Two strictly correlated electrons in a triple dot

In the continuous plane, the density ρ is a sum of normalized Gaussians ∝ exp(−a|r − R|²) with centres R on the z axis: weight 0.25 with a = 1 at z = 0, weight 1.5 with a = 0.5 at z = 4 and weight 0.25 with a = 1 at z = 5.5. At distance d the two electrons repel with 1/d. V is the least mean repulsion of any plan, a joint distribution of their positions with density ρ.

Bounds on V are rounded outwards (lower ones down, upper ones up). Percentages come from the printed numbers.

Let s be the distance from the z axis. Each electron has ⟨z⟩ = 3.688, a variance of 3.06 in z, and ⟨s²⟩ = 0.875. The mean d² is at most 4(3.06 + 0.875), which would need a fixed centre of mass. As 1/d is falling and convex in d², V ≥ 0.252, which misses by 21% of V (in percentages, the best upper bound below stands for V). Independent electrons would repel by 0.730 (uncertified).

Putting them on opposite sides of the axis keeps ρ and maximizes d² = (z − z′)² + (s + s′)², which leaves a transport problem in the half-plane of (z, s). On a mesh, a plan that pairs cells gives an upper bound. A bilinear Kantorovich potential with u(r) + u(r′) ≤ 1/d everywhere gives V ≥ ∫ρu. Both allow for the curvature of 1/d, at most 2/d³, inside the cells, and for the density beyond the mesh.
cells | V ≥ | V ≤ | gap/V | time
18×6 | 0.282 | 0.324 | 13% | 0.2 s
30×10 | 0.3099 | 0.3194 | 3.0% | 0.3 s
48×16 | 0.31523 | 0.31796 | 0.86% | 2 s
72×24 | 0.31649 | 0.31754 | 0.33% | 12 s
108×36 | 0.31692 | 0.31735 | 0.14% | 110 s

Moving the dots, with their shapes fixed (72×24 cells):
centres | V ≥ | V ≤
0, 1, 1.375 | 0.4123 | 0.4141
0, 2, 2.75 | 0.3738 | 0.3752
0, 6, 8.25 | 0.2812 | 0.2822

The rest is uncertified, from the finest mesh. For an electron at a given z, the table has the density per unit length, the mean number to its left, its partner's mean position and distance, u on and off the axis, and half the Hartree potential on the axis, which an independent partner would give. Only the potentials' slopes are comparable.
z | per length | number to the left | partner's z | distance | u, s = 0 | u, s = 0.7 | ½v_H
−0.5 | 0.11 | 0.06 | 4.1 | 4.7 | −0.074 | −0.077 | 0.39
0 | 0.14 | 0.13 | 4.4 | 4.5 | −0.050 | −0.054 | 0.44
0.5 | 0.11 | 0.19 | 4.6 | 4.2 | −0.023 | −0.028 | 0.45
1 | 0.06 | 0.23 | 4.8 | 3.9 | 0.007 | 0.001 | 0.44
1.5 | 0.04 | 0.26 | 4.8 | 3.6 | 0.044 | 0.035 | 0.47
2 | 0.08 | 0.28 | 4.9 | 3.2 | 0.090 | 0.078 | 0.54
2.5 | 0.19 | 0.35 | 5.1 | 2.9 | 0.146 | 0.130 | 0.67
3 | 0.36 | 0.49 | 5.3 | 2.8 | 0.211 | 0.186 | 0.84
3.5 | 0.53 | 0.71 | 5.5 | 2.8 | 0.274 | 0.240 | 0.99
4 | 0.61 | 1.00 | 2.4 | 3.6 | 0.295 | 0.270 | 1.07
4.5 | 0.58 | 1.31 | 2.0 | 3.5 | 0.272 | 0.256 | 1.05
5 | 0.47 | 1.57 | 2.6 | 3.0 | 0.242 | 0.216 | 0.97
5.5 | 0.34 | 1.77 | 3.1 | 2.8 | 0.185 | 0.162 | 0.82
6 | 0.19 | 1.91 | 3.4 | 2.8 | 0.120 | 0.102 | 0.66

The plan has a correlation coefficient of −0.36 along the axis and −0.74 across it. Its mean d² is 11.37, against the limit of 15.7, and d has mean 3.288 and spread 0.75. With 1.45 electrons below z = 4.75, both lie on one side of it with probability 0.45; the least possible is 0.45, and independence gives 0.60.